Bounds from closed walks for the mass-imbalanced Hubbard model on a chain with hexagons and four sites per cell at n = 1

Spin-½ electrons move on an infinite one-dimensional lattice with sites A, B, C and D in each cell. Each cell's bonds, with the far end's cell offset in brackets, are of five types:
  α: A–B
  β: B–D
  γ: C–D
  δ: A–A(1)
  ζ: D–D(1)
Coordination numbers are 3 for A, 2 for B, 1 for C, and 4 for D.

  H = Σ_bonds [−t↑ T↑_ij − t↓ T↓_ij] + Σ_sites U d_i,

with T↑_ij = c†_i↑ c_j↑ + h.c., T↓_ij = c†_i↓ c_j↓ + h.c., n_i = n_i↑ + n_i↓ and d_i = n_i↑ n_i↓. Here t↑ = 1, t↓ = 0.2 and U = 4. There is n = 1 electron per site, with any magnetization, and e is the ground-state energy per site. What do closed walks prove about e and ⟨d⟩?

Bounds are rounded outwards (lower ones down, upper ones up). Gaps come from the printed bounds, as does the percentage after “at least”, which is rounded down.

The Langer–Mattis bound. The lattice is bipartite, so averaging over particle–hole conjugation makes every ⟨n_iσ⟩ = ½. Then b_iσ = (2n_i,−σ − 1)c_iσ has {b, b†} = 1 and ⟨{c, b†}⟩ = 0, so c and b obey Pauli's principle as two orbitals would. Since d = (c†b + b†c)/4 + n_σ/2, H is quadratic in them apart from U/4 per site, and a level ε of the spin-up hopping matrix gives the block [[ε, 5/6], [5/6, 0]] for spin up and 0.2 times that for spin down, with U shared in the ratio of the hoppings. Filling the negative levels gives
  e ≥ 1 − avg √(0.36ε² + 1),
where avg is the mean over that matrix's spectrum. Freezing the down spins on either sublattice, with equal probability, puts the up spins in a staggered potential ±2, so
  e ≤ 1 − avg √(0.25ε² + 1).

At wave number k the levels solve ε⁴ + (4 cos k)ε³ − (1 − 2 cos 2k)ε² − (6 cos k)ε + 1 = 0. Let w count the walks of j steps to each site. Then Σw², averaged over the start, is M_2j = avg ε^2j.
  From A, by j:
    1: 1 on A(−1), B, A(1). Σw² = 3.
    2: 3 on A; 1 on A(−2), B(−1), D, B(1), A(2). Σw² = 14.
    3: 5 on A(−1), A(1); 4 on B; 2 on D(−1), D(1); 1 on A(−3), B(−2), C, B(2), A(3). Σw² = 79.
    4: 14 on A; 9 on D; 7 on A(−2), B(−1), B(1), A(2); 3 on D(−2), D(2); 2 on C(−1), C(1); 1 on A(−4), B(−3), B(3), A(4). Σw² = 503.
    5: 28 on A(−1), A(1); 23 on B; 21 on D(−1), D(1); 10 on B(−2), B(2); 9 on A(−3), C, A(3); 4 on D(−3), D(3); 3 on C(−2), C(2); 1 on A(−5), B(−4), B(4), A(5). Σw² = 3476.
  From B, by j:
    1: 1 on A, D. Σw² = 2.
    2: 2 on B; 1 on A(−1), D(−1), C, A(1), D(1). Σw² = 9.
    3: 5 on D; 4 on A; 2 on B(−1), B(1); 1 on A(−2), D(−2), C(−1), C(1), A(2), D(2). Σw² = 55.
    4: 9 on D(−1), B, D(1); 7 on A(−1), A(1); 5 on C; 2 on B(−2), B(2); 1 on A(−3), D(−3), C(−2), C(2), A(3), D(3). Σw² = 380.
    5: 32 on D; 23 on A; 16 on B(−1), B(1); 13 on D(−2), D(2); 10 on A(−2), A(2); 9 on C(−1), C(1); 2 on B(−3), B(3); 1 on A(−4), D(−4), C(−3), C(3), A(4), D(4). Σw² = 2779.
  From C, by j:
    1: 1 on D. Σw² = 1.
    2: 1 on D(−1), B, C, D(1). Σw² = 4.
    3: 4 on D; 1 on D(−2), B(−1), C(−1), A, B(1), C(1), D(2). Σw² = 23.
    4: 7 on D(−1), D(1); 5 on B; 4 on C; 2 on A(−1), A(1); 1 on D(−3), B(−2), C(−2), B(2), C(2), D(3). Σw² = 153.
    5: 23 on D; 10 on D(−2), D(2); 9 on B(−1), A, B(1); 7 on C(−1), C(1); 3 on A(−2), A(2); 1 on D(−4), B(−3), C(−3), B(3), C(3), D(4). Σw² = 1094.
  From D, by j:
    1: 1 on D(−1), B, C, D(1). Σw² = 4.
    2: 4 on D; 1 on D(−2), B(−1), C(−1), A, B(1), C(1), D(2). Σw² = 23.
    3: 7 on D(−1), D(1); 5 on B; 4 on C; 2 on A(−1), A(1); 1 on D(−3), B(−2), C(−2), B(2), C(2), D(3). Σw² = 153.
    4: 23 on D; 10 on D(−2), D(2); 9 on B(−1), A, B(1); 7 on C(−1), C(1); 3 on A(−2), A(2); 1 on D(−4), B(−3), C(−3), B(3), C(3), D(4). Σw² = 1094.
Carried on to j = 6, this gives M_2 = (3 + 2 + 1 + 4)/4 = 2.5, M_4 = (14 + 9 + 4 + 23)/4 = 12.5, M_6 = (79 + 55 + 23 + 153)/4 = 77.5, M_8 = (503 + 380 + 153 + 1094)/4 = 532.5, M_10 = 3875 and M_12 = 29202.5.

In x = ε², the square root has negative even derivatives and positive odd ones. So Gauss's quadrature overestimates its mean, and Radau's, with an extra node at x = 0, underestimates it.
  One Gauss node, at M_2: e ≥ 1 − √(0.36 × 2.5 + 1) ≥ −0.3785.
  One Radau node, at M_4/M_2 = 5 with weight M_2²/M_4 = 0.5: 1 − (0.5) × 1 − (0.5)√(0.25 × 5 + 1) gives e ≤ −0.2500.
More nodes are zeros of the orthogonal polynomials P_(j+1) = εP_j − a_j P_(j−1), with a_j = 2.5, 2.5, 2.4, 34/15, 25/12, 681/340. Each sum is of weight × square root, and its bound is certified from unrounded values.
  Gauss, to M_6: 5x² − 37x + 30 = 0 at 0.92692 and 6.47308; 0.71637 × 1.15486 + 0.28363 × 1.82491 ≈ 1.34491, so e ≥ −0.3450.
  Radau, to M_8: 3x² − 29x + 52 = 0 at 2.37818 and 7.28849; 0.32692 × 1.00000 + 0.48993 × 1.26275 + 0.18315 × 1.67992 ≈ 1.25326, so e ≤ −0.2532.
  Gauss, to M_10: 4x³ − 47x² + 131x − 50 = 0 at 0.45223, 3.58271 and 7.71506; 0.52324 × 1.07833 + 0.34239 × 1.51320 + 0.13437 × 1.94356 ≈ 1.34349, so e ≥ −0.3435.
  Radau, to M_12: 170x³ − 2338x² + 8859x − 8027 = 0 at 1.32444, 4.49205 and 7.93645; 0.24038 × 1.00000 + 0.40632 × 1.15374 + 0.24449 × 1.45706 + 0.10881 × 1.72746 ≈ 1.25337, so e ≤ −0.2533.
Walks of 16, 24 or 32 steps give −0.3435 ≤ e ≤ −0.2533, in <0.1 s. By Radau's rule the lower formula is at most −0.3434.

Anderson's bound instead spreads one cell of H − μN over equivalent terms of an operator h on the sites A0 B0 C0 D0 A1 D1, numbered from 1, and takes its lowest level over all particle numbers. Sites are named by position, so B1 is site B of cell 1. The best weights, at μ = 2, round to
  h = −0.2 T↓_12 − 0.2 T↓_24 − 0.2 T↓_34 − 0.2 T↓_15 − 0.2 T↓_46 − T↑_12 − T↑_24 − T↑_34 − T↑_15 − T↑_46 + 4.16 d_1 − 0.16 d_5 + 4 d_2 + 4 d_3 + 4.19 d_4 − 0.19 d_6 − 2.08 n_1 + 0.08 n_5 − 2 n_2 − 2 n_3 − 2.1 n_4 + 0.1 n_6.
With 0, 1, 2, … electrons the lowest levels are about 0.00, −3.80, −6.67, −8.30, −9.582, −9.626, −9.624, −9.619, −9.57, −8.29, −6.66, −3.80, 0.00. The proved minimum gives e ≥ [−9.6259 + 2 × 4]/4 ≥ −0.4065. A separate certificate, not shown, has less rounded coefficients, and its own minimum over all particle numbers gives −0.4059.
Below, U varies, and the best bounds' gap is relative to |upper bound|. The upper bound is the better of the frozen state and a staggered Fermi sea.
U | Langer–Mattis | cluster | upper bound | gap
1 | −0.6153 | −0.7338 | −0.5564 | 11%
2 | −0.4931 | −0.5925 | −0.3793 | 30%
4 | −0.3435 | −0.4059 | −0.2533 | 36%
8 | −0.2049 | −0.2356 | −0.1459 | 40%
16 | −0.1096 | −0.1241 | −0.0766 | 43%
The cluster is better in no row. At large U the two formulas tend to −1.8/|U| and −1.25/|U|.

At U = 4, a matrix-product state of bond dimension 100 improves the upper bound to −0.2826, so at least 32% of the gap between the two 32-step bounds lies on the upper side. Thus −0.3435 ≤ e ≤ −0.2826. The lower bound comes from walks of 32 steps, by a separate certificate that is not shown. Since e is concave in U with slope ⟨d⟩, the chord to U = 8 gives ⟨d⟩ ≥ (−0.2049 + 0.2826)/4 ≥ 0.019, and that to U = 2 gives ⟨d⟩ ≤ (−0.2826 + 0.4931)/2 ≤ 0.106. Uncertified, the lower formula's slope is 0.055, and the best trial state has 0.053.